A particle in a polyiamond of 27 triangles

·· ·· ·· ·· ·· ·· ▲A ·· ·· ··
·· ▲B ▼C ▲D ▼E ▲F ▼G ▲H ·· ··
·· ▼I ▲J ▼K ▲L ▼M ▲N ▼O ▲P ▼Q
▼R ▲S ▼T ▲U ▼V ▲W ▼X ▲Y ·· ··
·· ▼Z ·· ▼a ·· ·· ·· ·· ·· ··

These equilateral triangles of side 1 are joined along their common edges. Bound the lowest eigenvalue λ₁ of the continuum −∇² with hard walls. How fast do the bounds converge?

Bounds are rounded outwards (lower ones down, upper ones up), and the tabulated levels μ are rounded down. Gaps and errors come from the printed numbers.

The area is 27√3/4, so Faber–Krahn gives λ₁ ≥ 1.554. Along the three lattice directions, chord lengths ℓ are at most (5, 4, 3) in J, K, L and M; (4, 4, 3) in D, E, F, G, T, U and V; (5, 3, 3) in N and O. Each chord costs at least π²/ℓ², |∇ψ|² is 2/3 of the three squared derivatives' sum, and no triangle, listed or not, has a smaller Σ1/ℓ² than the first, so λ₁ ≥ (2π²/3)(1/25 + 1/16 + 1/9) ≥ 1.405.

Crouzeix–Raviart functions are linear on each triangle and match only at edge midpoints. Their lowest level μ obeys μu = 16u − 4s, where s sums u over the other edges of an edge's two triangles. By Collatz–Wielandt, the largest s/u for any positive u on the 31 inner edges bounds μ from below:

edge | u | s | s/u ≤
AG | 23 | 50 + 30 = 80 | 3.479
BC | 15 | 17 + 36 = 53 | 3.534
BI | 17 | 15 + 44 = 59 | 3.471
CD | 36 | 15 + 43 + 69 = 127 | 3.528
DE | 43 | 36 + 69 + 48 = 153 | 3.559
DK | 69 | 36 + 43 + 75 + 91 = 245 | 3.551
EF | 48 | 43 + 50 + 77 = 170 | 3.542
FG | 50 | 23 + 48 + 77 + 30 = 178 | 3.560
FM | 77 | 48 + 50 + 94 + 80 = 272 | 3.533
GH | 30 | 23 + 50 + 32 = 105 | 3.500
HO | 32 | 30 + 56 + 27 = 113 | 3.532
IJ | 44 | 17 + 75 + 63 = 155 | 3.523
JK | 75 | 69 + 44 + 63 + 91 = 267 | 3.560
JT | 63 | 44 + 75 + 45 + 59 = 223 | 3.540
KL | 91 | 69 + 75 + 94 + 86 = 324 | 3.561
LM | 94 | 77 + 91 + 86 + 80 = 334 | 3.554
LV | 86 | 91 + 94 + 66 + 54 = 305 | 3.547
MN | 80 | 77 + 94 + 56 + 57 = 284 | 3.550
NO | 56 | 32 + 80 + 57 + 27 = 196 | 3.500
NX | 57 | 80 + 56 + 39 + 27 = 202 | 3.544
OP | 27 | 32 + 56 + 8 = 96 | 3.556
PQ | 8 | 27 | 3.375
RS | 18 | 45 + 18 = 63 | 3.500
ST | 45 | 63 + 18 + 18 + 59 = 158 | 3.512
SZ | 18 | 18 + 45 = 63 | 3.500
TU | 59 | 63 + 45 + 66 + 36 = 210 | 3.560
UV | 66 | 86 + 59 + 36 + 54 = 235 | 3.561
Ua | 36 | 59 + 66 = 125 | 3.473
VW | 54 | 86 + 66 + 39 = 191 | 3.538
WX | 39 | 57 + 54 + 27 = 138 | 3.539
XY | 27 | 57 + 39 = 96 | 3.556

So μ ≥ 16 − 4×235/66 = 58/33, from UV. Liu's bound 1/λ₁ ≤ 1/μ + (0.1893h)² allows for what such functions miss on triangles of side h. With h = 1 it gives λ₁ ≥ 1.653. From above, take a continuous piecewise linear ψ with these values on the lattice with h = 1/2, where dots lie on the wall:

                             ·
                           ·   ·
         ·   ·   ·   ·   ·   3   ·
       ·   4   8  10  10   9   6   ·
     ·   4  11  16  18  16  12   6   ·   ·   ·
       ·   8  15  20  20  16   9   3   1   ·
 ·   ·   ·  10  16  18  16  10   ·   ·   ·
   ·   1   4   9  11  10   8   3   ·
     ·   1   ·   4   ·   ·   ·   ·   ·
       ·   ·   ·   ·
         ·       ·

With Σψ² = 4440 and Σψψ′ = 11500 over neighbouring pairs, λ₁ ≤ 32(13320 − 11500)/(13320 + 11500) ≤ 2.347. On finer meshes, the same two methods give:

h | edges | μ | lower | upper | gap/upper | time
1/2 | 143 | 2.03276 | 1.9964 | 2.3389 | 15% | 9 ms
1/4 | 610 | 2.11036 | 2.1004 | 2.2201 | 5.4% | 20 ms
1/8 | 2516 | 2.139821 | 2.13726 | 2.18126 | 2.0% | 40 ms
1/16 | 10216 | 2.15128 | 2.15063 | 2.16755 | 0.78% | 0.5 s (also bounding λ₂ to λ₅)

Given λ₂ ≥ 4.41 from the last mesh, Lehmann–Goerisch with 2589 quartic functions narrows this to 2.158998 ≤ λ₁ ≤ 2.159069.

Against λ₁ ≈ 2.15903, halving h divides the lower bound's error by 2.77, 2.69 and 2.59 in turn, and the upper bound's by 2.95, 2.75 and 2.61. The widest corners are 300°, where ψ grows as r^(3/5), so the factor should tend to 2^(6/5) = 2.30 rather than 4.